Charge transfer with four strictly correlated electrons on 8 sites of a honeycomb lattice

A finite lattice model has four electrons, at most one per site. Along two unit vectors at 60°, the sites are A (2,0), B (3,0), C (0,1), D (1,1), E (3,1), F (1,2), G (0,3), H (2,3):

     A B
  C D   E
     F
    G   H

The Coulomb pair energy 36/r is rounded to w = 36, 21, 18, 14, 12, 10 at squared distances r² = 1, 3, 4, 7, 9, 12. For 0 ≤ x ≤ 0.8 the mean occupations are ρ = A 0.9 − x, B x, C 0.2 + x, D 0.4, E 1 − x, F 0.6, G 0.6, H 0.3. A plan is a mixture of configurations (lists of occupied sites) with these means, and V(x) is the least mean repulsion of any plan.

The pair energies are
   B  C  D  E  F  G  H
A 36 21 36 21 21 14 12
B    14 21 36 18 12 14
C       36 12 21 18 10
D          18 36 21 14
E             21 14 21
F                36 21
G                   18

Lower bounds. For a potential u on the sites, let c be the least of repulsion minus summed u over the 70 configurations. Averaging over a plan gives V(x) ≥ c + Σ u_i ρ_i(x), a line of slope u_B + u_C − u_A − u_E. Each u below is optimal at the stated x, and a configuration that attains c is in brackets.
1. At x = 0, u = (18, 5, 0, 24, 11, 27, 10, 0) has c = 117 − 56 = 61 (ACEF) and Σuρ = 59 − 24x, so V ≥ 120 − 24x.
2. At x = 0.8, u = (22, 24, 22, 41, 21, 38, 21, 0) has c = 117 − 103 = 14 (ACEF) and Σuρ = 97 + 3x, so V ≥ 111 + 3x.
3. Lines 1 and 2 cross at x ≈ 0.33, where u = (21, 16, 16, 40, 19, 43, 26, 0) has c = 117 − 99 = 18 (ACEF) and Σuρ = 98.5 − 8x, so V ≥ 116.5 − 8x.
4. Lines 1 and 3 cross at x ≈ 0.22, where u = (18, 13, 13, 37, 19, 40, 23, 0) has c = 117 − 90 = 27 (ACEF) and Σuρ = 90.4 − 11x, so V ≥ 117.4 − 11x.

Upper bounds. At both ends, and wherever the highest line changes, a plan attains it:
x = 0: 0.3 ADEG + 0.2 ACEF + 0.2 AEFG + 0.2 AEFH + 0.1 DEGH costs 0.3·124 + 0.2·117 + 0.2·127 + 0.2·117 + 0.1·106 = 120.
Lines 1 and 4, x = 2.6/13 = 0.2: 0.4 ACEF + 0.2 AEFG + 0.2 BDGH + 0.1 ADEG + 0.1 DEGH costs 0.4·117 + 0.2·127 + 0.2·100 + 0.1·124 + 0.1·106 = 115.2.
Lines 4 and 3, x = 0.9/3 = 0.3: 0.4 ACEF + 0.3 BDGH + 0.1 ADEG + 0.1 AEFG + 0.1 CEFG costs 0.4·117 + 0.3·100 + 0.1·124 + 0.1·127 + 0.1·122 = 114.1.
Lines 3 and 2, x = 5.5/11 = 0.5: 0.4 ACEF + 0.3 BDGH + 0.2 BCFG + 0.1 CDEG costs 0.4·117 + 0.3·100 + 0.2·119 + 0.1·119 = 112.5.
x = 0.8: 0.3 BCDG + 0.3 BCFH + 0.2 BCFG + 0.1 ACEF + 0.1 CDEG costs 0.3·122 + 0.3·98 + 0.2·119 + 0.1·117 + 0.1·119 = 113.4.
Mixing neighbouring plans attains it in between, so V is exact throughout. Its greatest sag below its end-to-end chord is 3.43, and relative to that the largest gap was 53% with 2 lines and 7.1% with 3.

At a kink two potentials are optimal, so their difference stops a combination of counts n from fluctuating:
x | slope | in every optimal plan
0.2 | −24 → −11 | 13n(AH) + 5n(BE) = 18
0.3 | −11 → −8 | n(EH) = 1
0.5 | −8 → 3 | 13n(B) + 11n(C) + 7n(E) + 6n(AD) + 5n(H) = 24, and also n(CH) = 1
For any bias b between −24 and −11, V(x) − bx is least at x = 0.2.